Thermal magnetization of the spin-½ anisotropic XY ferromagnet in a field on the square–octagon lattice at T = 8

The infinite square–octagon lattice has sites A, B, C and D in each cell (x,y). The bonds are A–B, A–C, A–D(0,−1), B–C(−1,0), B–D, C–D and their translates, where a bare letter means cell 0. Each site has Pauli matrices X, Y, Z, and H is the sum of −2 XᵢXⱼ − YᵢYⱼ over bonds and −Zᵢ over sites. Bound ⟨Z₁⟩, where spin 1 is on A, in any equilibrium state at temperature T = 8 that has all of H's symmetries.

Bounds are rounded outwards (lower ones down, upper ones up), unless marked "about". Gaps come from the printed numbers.

In equilibrium no local operator a can lower the free energy, which gives the energy–entropy balance ⟨a†[H,a]⟩/T ≥ ⟨a†a⟩ ln(⟨a†a⟩/⟨aa†⟩). The right side is convex, and so at least its tangent (1 + t)⟨a†a⟩ − c⟨aa†⟩ whenever c ≥ eᵗ.

Number the nearby sites 2 = B, 3 = C, 4 = D(0,−1), 5 = C(−1,0), 6 = D. Then [H, X₁] = 2iZ₁Y₂ + 2iZ₁Y₃ + 2iZ₁Y₄ − 2iY₁ and [H, Z₁] = 4iY₁X₂ − 2iX₁Y₂ + 4iY₁X₃ − 2iX₁Y₃ + 4iY₁X₄ − 2iX₁Y₄, and so on. Symmetry, with complex conjugation, reduces the averages needed below to m₁ = ⟨Z₁⟩, m₂ = ⟨X₁X₂⟩, m₃ = ⟨Y₁Y₂⟩, m₄ = ⟨Y₁Y₄⟩, m₅ = ⟨X₁X₄⟩, m₆ = ⟨Z₁Z₂⟩, m₇ = ⟨Z₁Y₂Y₄⟩, m₈ = ⟨Z₁Y₂Y₃⟩, m₉ = ⟨Z₁X₂X₄⟩ and m₁₀ = ⟨Z₁X₂X₃⟩. Each inequality is scaled to whole numbers.

For a lower bound:
a = X₂ + iY₂ has ⟨a†a⟩ = 2 − 2m₁, ⟨aa†⟩ = 2 + 2m₁ and ⟨a†[H,a]⟩ = −4 + 4m₁ + 8m₂ + 4m₃ + 2m₄ + 4m₅, and with t = 1/2, c = 5/3 gives −2 + 82m₁ + 12m₂ + 6m₃ + 3m₄ + 6m₅ ≥ 0.
As no m exceeds 1 in size, m₁ ≥ −25/82, about −0.305.

For an upper bound:
a = X₂ − iY₂ + X₁ − iY₁ has ⟨a†a⟩ = 4 + 4m₁ + 2m₂ + 2m₃, ⟨aa†⟩ = 4 − 4m₁ + 2m₂ + 2m₃ and ⟨a†[H,a]⟩ = 8 − 4m₁ + 20m₂ + 12m₃ + 4m₄ + 8m₅ − 12m₆ − 4m₇ − 4m₈ − 8m₉ − 8m₁₀, and with t = 1/2, c = 5/3 gives 10 − 79m₁ + 17m₂ + 11m₃ + 3m₄ + 6m₅ − 9m₆ − 3m₇ − 3m₈ − 6m₉ − 6m₁₀ ≥ 0.
a = X₂ − iY₂ − X₁ + iY₁ has ⟨a†a⟩ = 4 + 4m₁ − 2m₂ − 2m₃, ⟨aa†⟩ = 4 − 4m₁ − 2m₂ − 2m₃ and ⟨a†[H,a]⟩ = 8 + 20m₁ + 12m₂ + 4m₃ + 4m₄ + 8m₅ + 12m₆ + 4m₇ + 4m₈ + 8m₉ + 8m₁₀, and with t = 1, c = 11/4 gives 8 − 33m₁ − 2m₃ + m₄ + 2m₅ + 3m₆ + m₇ + m₈ + 2m₉ + 2m₁₀ ≥ 0.
Added with weights 1, 3, these make 34 − 178m₁ + 17m₂ + 5m₃ + 6m₄ + 12m₅ ≥ 0. As no m exceeds 1 in size, m₁ ≤ 37/89, about 0.416.

Imposing this for every a on k connected sites, at 12 equally spaced t up to ±1.1, with stationarity and positive density matrices on k + 1 sites, is a semidefinite program. Gaps are relative to the last interval's midpoint, 0.111.
k | shapes of k sites | unknown averages | m₁ ≥ | m₁ ≤ | gap | time
1 | 1 | 7 | −0.217 | 0.363 | 523% | 0.09 s
2 | 2 | 25 | 0.003 | 0.222 | 197% | 0.3 s
3 | 2 | 167 | 0.039 | 0.182 | 129% | 4 s

At k = 3, the range is [−0.967, 0.967] without the balance inequalities, [0.007, 0.325] with only the negative t, [0.036, 0.182] with only the positive t, and [0.036, 0.185] with four t up to ±0.9. Leaving out stationarity gives [0.036, 0.185]. At other temperatures, with the t spaced to suit, it is [0.026, 0.036] at T = 32, [0.042, 0.080] at T = 16, [−0.038, 0.356] at T = 4 and [−0.107, 0.494] at T = 2.